A Landau-level droplet of ten spin-polarized fermions at L = 80 with V₁ and V₃ repulsion: bounds from smaller clusters

Ten spin-polarized fermions in the plane are restricted to one Landau level, with orbitals of angular momentum 0, 1, 2, … and total angular momentum L = 80, which leaves 8,070 states. A pair of relative angular momentum m (odd) has the energy V_m = 1 at m = 1, 0.25 at m = 3 and 0 beyond. Bound the least interaction energy E.

Bounds are rounded outwards (lower ones down, upper ones up), the certificate's constant down, and the first term of each S(x) up. Gaps come from the printed numbers.

The energy is Σ V_m n_m, where n_m ≥ 0 is the mean number of pairs with that m, so conditions on the n_m bound it from below. The m of the 45 pairs sum to 10/2 times the part of L that isn't in the centre of mass, so Σ m n_m ≤ 10·80/2 = 400, a mean m ≤ 80/9. That allows n₅ = 45, so it gives only E ≥ 0.

The guiding-centre structure factor at wave number √x is a mean square. Averaged over directions, that says S(x) = 5 exp(x/2) + Σ n_m L_m(x) ≥ 0, with Laguerre's L_m. With the first term rounded up, that optimum has S(0.7) ≈ 7.1 + 45·(−0.573) ≈ −18.7. Imposing it at 19 points up to x = 5 gives 4.86, at n₁ ≈ 2.58, n₃ ≈ 9.15, n₅ ≈ 14.25, n₁₁ ≈ 0.802, n₁₃ ≈ 12.64, n₂₁ ≈ 1.38 and n₂₃ ≈ 4.20 (rounded afterwards). The rounded certificate is V_m ≥ 0.5806 − 0.0327 m + 0.472 L_m(0.4) + 0.45 L_m(0.5) + 0.00461 L_m(1) + 0.25 L_m(1.2) + 0.00161 L_m(5) for m = 1, 3, …, 79, so E ≥ 45·0.5806 − 0.0327·400 − 0.472·6.11 − 0.45·6.43 − 0.00461·8.25 − 0.25·9.12 − 0.00161·60.92 ≥ 4.85. The unrounded certificate, which isn't printed, proves the stronger 4.86.

Clusters give another bound. Let e_k(M) be the least energy of k particles with angular momentum M. Any k of the ten have the same energy per pair as the whole, and a mean internal M ≤ 80(k − 1)/9, so the lower convex hull of e_k over all M ≤ 80 bounds that energy. Only M near the mean are listed, but the hull also takes in the others, bounded by diagonalization or by the hull for k − 1.
k = 3, mean M ≤ 160/9: the bound on e₃(15) is already 0, so there is no gain.
k = 4, mean M ≤ 80/3: for M = 22 to 31, e₄ ≥ 0.2095, 0.2095, 0.2095, 0.2095, 0.0564, 0.0564, 0.0549, 0.0549, 0, 0. The hull rests on M = 26 and 30, so E ≥ (45/6)·[(5/6)·0.0564 + (1/6)·0] ≥ 0.35.
k = 5, mean M ≤ 320/9: for M = 31 to 40, e₅ ≥ 0.7312, 0.6718, 0.6598, 0.5615, 0.4148, 0.4148, 0.3499, 0.3499, 0.3431, 0.1825. The hull rests on M = 35 and 40, so E ≥ (45/10)·[(8/9)·0.4148 + (1/9)·0.1825] ≥ 1.75.

From above, the best single configuration, in the orbitals 0, 1, 2, 8, 9, 10, 11, 12, 13, 14, has n₁, n₃, …, n₁₅ ≈ 5.95, 7.62, 6.19, 5.46, 4.58, 3.25, 2.03, 1.59 and, from all its unrounded n_m, E ≤ 7.87. Diagonalization gives 4.38, 9.40, 6.67, 4.71, 3.82, 3.40, 2.81, 2.26 and E ≤ 6.74.
bound | largest matrix | E ≥ | gap/6.74 | time
pairs | 1 | 0.00 | 100% | –
pairs and S(x) | 1 | 4.86 | 28% | 0.6 s
k = 3 | 40 | 0.00 | 100% | 20 ms
k = 4 | 185 | 0.35 | 95% | 40 ms
k = 5 | 1469 | 1.75 | 74% | 3 s

For L = 77 to 82, the best of these methods, rerun at each L, put E in [5.35, 7.23], [5.19, 7.23], [5.02, 7.06], [4.86, 6.74], [4.70, 6.74], [4.55, 6.58].